The ground-state spin of Ni₆Fe₄ as a 10-site fragment of the face-centred cubic lattice

Sites 1, 2, 7, 10 are Fe³⁺ (s = 5/2); sites 3, 4, 5, 6, 8, 9 are Ni²⁺ (s = 1). H = Σ J Sᵢ·Sⱼ over 16 bonds (model values, cm⁻¹):
J = 30 on 1–3, 1–4, 2–5, 2–6, 3–7, 4–7, 5–10, 6–10, 7–8, 7–9, 8–10, 9–10
J = 8 on 3–8, 4–9, 5–8, 6–9
Without diagonalizing, which total spin from 0 to 16 has the least energy E(S)? M is the total Sᶻ.

Bounds are rounded outwards (lower ones down, upper ones up). Differences and the percentage come from the printed bounds.

Lieb–Mattis fails on the loop 3–7–8–3, with its 3 antiferromagnetic bonds. A best collinear state turns 3, 4, 5, 6, 8, 9 down and frustrates 3–8, 4–9, 5–8, 6–9, for an energy −932 + 2×32 = −868 and |M| = 4.

S(A) sums the spins on the sites A, and a ⊗ b → c gives the sizes of two spins and of their sum. In a coupled state Sᵢ acts as gᵢS(A) (projection theorem), with g = 1 at first. Joining A to B adds the energy K times the product S(A)·S(B), where K = Σ J gᵢgⱼ over the bonds between them:
  Align S(1,7) to 5: g = 1/2.
  Align S(2,10) to 5: g = 1/2.
  Align S(3,4) to 2: g = 1/2.
  Align S(5,6) to 2: g = 1/2.
  Align S(8,9) to 2: g = 1/2.
  S(1,7) with S(3,4), 5 ⊗ 2 → 3: product (12 − 30 − 6)/2 = −12, K = 4×30×(1/2)×(1/2) = 30, energy −360; g scales by (30 − 12)/12 = 3/2 and −1/2.
  S(2,10) with S(5,6), 5 ⊗ 2 → 3: product (12 − 30 − 6)/2 = −12, K = 4×30×(1/2)×(1/2) = 30, energy −360; g scales by (30 − 12)/12 = 3/2 and −1/2.
  S(1,3,4,7) with S(2,5,6,10), 3 ⊗ 3 → 6: product (42 − 12 − 12)/2 = 9, K = 0, energy 0; g scales by 1/2 and 1/2.
  S(1…7,10) with S(8,9), 6 ⊗ 2 → 4: product (20 − 42 − 6)/2 = −14, K = 4×8×(−1/8)×(1/2) + 4×30×(3/8)×(1/2) = 20.5, energy −287.
So min E ≤ −2×360 − 287 = −1007, with S = 4. A matrix-product state certifies E(4) ≤ −1031.5. Any sector with a lower bound above that is out.

Split H − 105M into solvable pieces, whose minima add up to a lower bound. M′ is a piece's own M:
  15 S₁·S₃ − 37.5M′ is least at 5/2 ⊗ 1 → 3/2: 15×(−3.5) − 37.5×(3/2) = −108.75; likewise S₁·S₄, S₂·S₅ and S₂·S₆
  10 S₁·S(3,4) − 15M′ is least at 5/2 ⊗ 2 → 1/2: 10×(−7) − 15×(1/2) = −77.5; likewise S₂·S(5,6)
  17 S₇·S(3,4) − 25.5M′ is least at 5/2 ⊗ 2 → 1/2: 17×(−7) − 25.5×(1/2) = −131.75; likewise S₁₀·S(5,6)
  22 S₇·S(8,9) − 40.5M′ is least at 5/2 ⊗ 2 → 3/2: 22×(−5.5) − 40.5×(3/2) = −181.75; likewise S₁₀·S(8,9)
  4 S(3,7,8)² − 12M′ is least at spin 1/2: 4×0.75 − 12×(1/2) = −3; likewise S(4,7,9)², S(5,8,10)² and S(6,9,10)²
  5 S(1,7)·S(3,4) − 15M′ is least at 5 ⊗ 2 → 3: 5×(−12) − 15×3 = −105; likewise S(2,10)·S(5,6)
Bonds in several pieces get their full J: 15 + 10 + 5 = 30 on 1–3; 17 + 8 + 5 = 30 on 3–7; 22 + 8 = 30 on 7–8 (and bonds equivalent by symmetry). The pieces' fields total 2×37.5 + 2×15 = 105 on 1, 2; 37.5 + 25.5 + 2×15 + 12 = 105 on 3, 4, 5, 6; 40.5 + 25.5 + 15 + 2×12 = 105 on 7, 10; 2×40.5 + 2×12 = 105 on 8, 9. Subtract the squares' s(s+1) terms, 204. The sum is −4×108.75 − 2×77.5 − 2×131.75 − 2×181.75 − 4×3 − 2×105 − 204 = −1643, so at M = S, E(S) ≥ −1643 + 105S. That reaches −1031.5 at S ≈ 5.82, and excludes S ≥ 6.

A moment bound minimizes ⟨H⟩ requiring only ⟨O†O⟩ ≥ 0 for spin polynomials O of a given degree (at degree 3, scalars and vectors on connected sites), and that S² acts as S(S+1) in the moments used. Optimality adds two facts about a sector's lowest state: ⟨[H, Sᵢ·Sⱼ×Sₖ]⟩ = 0, and ⟨[O, [H, O]]⟩ ≥ 0 for O = Σ c Sᵢ·Sⱼ. Certified bounds on E(S) (costs are for S = 4), with a dash where one wasn't run:
S | multiplets | degree 1 (16 moments, <0.1 s) ≥ | degree 2 (308, 0.1 s) ≥ | + optimality (308, 0.3 s) ≥ | + degree 3 (1510, 2 s) ≥ | trial ≤
0 | 2646 | −1316.8 | −945.8 | – | – | –
1 | 7519 | −1374.2 | −972.0 | – | – | –
2 | 11,241 | −1411.9 | −994.9 | – | – | –
3 | 13,356 | −1436.7 | −1015.4 | −1014.3 | −1011.7 | −1010.7
4 | 13,764 | −1383.3 | −1033.9 | −1033.3 | −1031.8 | −1031.5
5 | 12,699 | −1315.5 | −964.3 | −962.5 | −957.5 | −956.3
6 | 10,629 | −1232.9 | −875.8 | – | – | –
The spins not listed are already excluded.

Degree 1 removes none; degree 2 removes S = 0 to 3 and 5. E(4) is enclosed to 0.3 cm⁻¹ (0.029% of 1031.5). So the ground state has S = 4, as the collinear state suggests. The lowest level of another spin lies between −1011.7 + 1031.5 = 19.8 and −1010.7 + 1031.8 = 21.1 cm⁻¹ higher.

Uncertified mean ⟨Sᶻᵢ⟩ at M = S = 4 in the last relaxation (trial state in brackets): 2.16 (2.16) on {1,2}, −0.72 (−0.73) on {3,4,5,6}, 2.02 (2.02) on {7,10}, −0.73 (−0.73) on {8,9}. Over all sites they add up to M, apart from rounding.